Completing the square for a Morse-like well

A particle on the line has H = −d²/dx² + V with V = (1/4)e^(−3x) − 2e^(−2x) (ħ²/2m = 1). E₀ is its lowest energy. Bound E₀ from below by factorizing H, and from above by a trial state.

Bounds are rounded outwards (lower ones down, upper ones up). Gaps, and the percentages by which bounds miss, come from the rounded numbers as printed.

Put y = e^(−x) > 0, so that y′ = −y and V = y³/4 − 2y².

For real W(x), integrating ‖ψ′ + Wψ‖² by parts gives H = A†A + U, with A = d/dx + W and U = V + W′ − W². As A†A ≥ 0, E₀ ≥ inf U, and a number lies under U if the difference can be written with no negative term.

With W = ay, U = y³/4 − (a² + 2)y² − ay, and inf U is largest near a = −0.0938. For W = −y/4,
  W′ = y/4 and W² = y²/16
  U = y³/4 − 33y²/16 + y/4
  U + 39/2 = y³/4 − 33y²/16 + y/4 + 39/2 = (y − 11/2)²(y/4 + 39/80) + (1/5)(y − 39/8)² ≥ 0
so E₀ ≥ −39/2 = −19.5.

With W = by + a, U = y³/4 − (b² + 2)y² − (2ab + b)y − a², and inf U is largest near a = 3.85 and b = −0.817. For W = 15/4 − 3y/4,
  W′ = 3y/4 and W² = 9y²/16 − 45y/8 + 225/16
  U = y³/4 − 41y²/16 + 51y/8 − 225/16
  U + 121/8 = y³/4 − 41y²/16 + 51y/8 + 17/16 = (y − 26/5)²(y/4 + 3/80) + y/200 + 97/2000 ≥ 0
so E₀ ≥ −121/8 > −15.13.

Upper bound. The mean energy of any trial state is at least E₀. Take ψ = φ = y⁶ e^(−4y/3), so that ψ′/φ = 4y/3 − 6. Averaging over the normalized φ², ⟨yⁿ⁺¹⟩/⟨yⁿ⟩ = 3(n + 12)/8, so ⟨y⟩ = 9/2, ⟨y²⟩ = 351/16 and ⟨y³⟩ = 7371/64. Then
  kinetic = ⟨16y²/9 − 16y + 36⟩ = 39 − 72 + 36 = 3
  potential = ⟨y³/4 − 2y²⟩ = 7371/256 − 351/8 = −3861/256
and E₀ ≤ 3 − 3861/256 = −3093/256 < −12.08.

So −15.13 ≤ E₀ ≤ −12.08, a gap of 45% of the zero-point energy (6.81). Numerically (uncertified) E₀ ≈ −12.148. On the same scale the lower bounds −19.50 and −15.13 miss it by 108% and 44%, and the upper by 1.0%. In the numerical state, and for the last W, ⟨A†A⟩ makes up 23% of E₀ + 121/8 and ⟨U + 121/8⟩ the other 77%.